Is there a gap in a four-state chain with the moves 01 ↔ 10, 02 ↔ 20 and 21 ↔ 30?

Each site of an infinite chain has the states |0⟩, |1⟩, |2⟩, |3⟩, and H = Σhᵢ, where hᵢ acts on 2 consecutive sites as P₁ + P₂ + P₃ + 2P₄, with orthogonal projectors on
P₁: |01⟩ − 3|10⟩
P₂: 2|02⟩ − 3|20⟩
P₃: 3|21⟩ + 2|30⟩
P₄: |23⟩
Bound Δ, the infimum of the positive spectrum over all finite defects and domain walls between zero-energy states.

All bounds are rounded outwards (lower ones down, upper ones up). The percentage width comes from the printed bounds, as does the percentage after “at least”, which is rounded down.

The moves conserve the counts N(1) − N(2) and N(1) + N(3). Up to period 3, the repeating patterns on which no term acts are 0, 1, 2, 3, 13, 113 and 133.

Upper bounds. H maps a finite defect in such patterns only to other shapes and positions of it, and any positive level among these is at least Δ (z is the Bloch phase per step, tried at ±1). A search of hundreds of defects for low levels gave these examples:
- …222 1 333… and …222 30 333… form a closed class, which stays in place. On it 13H = [[9,6], [6,30]]. Here the lowest level is (39 − 3√65)/26 ≤ 0.5698.
- …000 1 000… only hops, in steps of 1. On it 10H = 10 − 3z − 3z⁻¹. At z = 1 this is 2/5.
- …000 2 000… only hops, in steps of 1. On it 13H = 13 − 6z − 6z⁻¹. At z = 1 this is 1/13.
- …111 021 222… reaches more than 1000 shapes. Keeping 3, 10, 40, 200, 1000 of them, always adding the narrowest neighbour (widths up to 3, 4, 7, 15, 33), and minimizing ⟨H²⟩/⟨H⟩, which ignores zero modes, gives Δ ≤ 0.757, 0.432, 0.114, 0.0540, 0.0530.

On 3 sites, h₁+h₂ splits the strings on which it acts into connected classes:
001 010 100 (and 1 more with this spectrum): [[1,−3,0], [−3,10,−3], [0,−3,9]]/10, eigenvalues 0, 7/10, 13/10
002 020 200 (and 1 more with this spectrum): [[4,−6,0], [−6,13,−6], [0,−6,9]]/13, eigenvalues 0, 7/13, 19/13
012 102 120: [[13,−39,0], [−39,157,−60], [0,−60,90]]/130, characteristic polynomial x(65x² − 130x + 47), eigenvalues 0, (65 − 3√130)/65, (65 + 3√130)/65
013 103 (and 3 more with this spectrum): [[1,−3], [−3,9]]/10, eigenvalues 0, 1
021 030 201 210 300: [[130,60,−60,0,0], [60,40,0,0,0], [−60,0,103,−39,0], [0,0,−39,207,60], [0,0,0,60,40]]/130, characteristic polynomial x(10985x⁴ − 43940x³ + 55965x² − 24050x + 2498), eigenvalues 0, 0.151, 0.571, 1.43, 1.85
023 203 (and 1 more with this spectrum): [[30,−6], [−6,9]]/13, characteristic polynomial 13x² − 39x + 18, eigenvalues (39 − 3√65)/26, (39 + 3√65)/26
123 (and 5 more with this spectrum): 2
211 301 310: [[90,60,0], [60,53,−39], [0,−39,117]]/130, characteristic polynomial x(65x² − 130x + 63), eigenvalues 0, (65 − √130)/65, (65 + √130)/65
212 302 320: [[9,6,0], [6,8,−6], [0,−6,9]]/13, eigenvalues 0, 9/13, 17/13

Lower bounds. Let εₘ be the least nonzero level of m consecutive terms with open ends. Terms more than 1 apart commute, so their products are ≥ 0, and ‖h‖ ≤ 2. Squaring the block and adding its translates, as Knabe did, then gives Δ ≥ (mεₘ − 2)/(m − 1), which no length below makes positive. More flexibly, a semidefinite program makes Σᵢⱼhᵢhⱼ/(m − |i − j|) − γΣhᵢ/m + Y⊗1 − 1⊗Y ≥ 0 on the block, where Y acts on the excited states of m − 1 terms, within each class of strings that they connect. Over all translates Y cancels and only distant products are missing, so H² ≥ γH and Δ ≥ γ.
m | largest matrix | εₘ ≥ | in the class of | unknowns in Y | γ | seconds
2 | 5 | 0.1506 | 021 | 4 | fails (≈ −0.37) | 0.02
3 | 9 | 0.0941 | 0212 | 47 | fails (≈ −0.029) | 0.07
4 | 23 | 0.0745 | 02122 | 406 | 0.0375 | 0.8
5 | 53 | 0.0659 | 021222 | 3201 | 0.0474 | 15

What mattered at m = 4. Each version of that inequality is limited by a worst block state (uncertified), whose products at distance 0, 1, … add up to about the best γ, in units of its energy. With Y = 0 it has 32, 48, 16, 4% of its energy on successive terms, whereas Y forces equal shares.
version | % of its energy in the leading parts of h | products by distance | γ
Y = 0 | P₁: 42, P₂: 31, P₃: 27 | 1.000, −1.260, 0.048, 0.003 | none
no products beyond distance 1 | P₁: 37, P₃: 33, P₂: 30 | 1.000, −1.118 | none
full | P₂: 42, P₁: 35, P₃: 23, the rest: <1 | 1.0001, −0.9973, 0.0335, 0.0012 | 0.0375

So 0.0474 ≤ Δ ≤ 0.0530, a width of 11% of the upper bound. The level ε₅ exceeds Δ by at least 24%.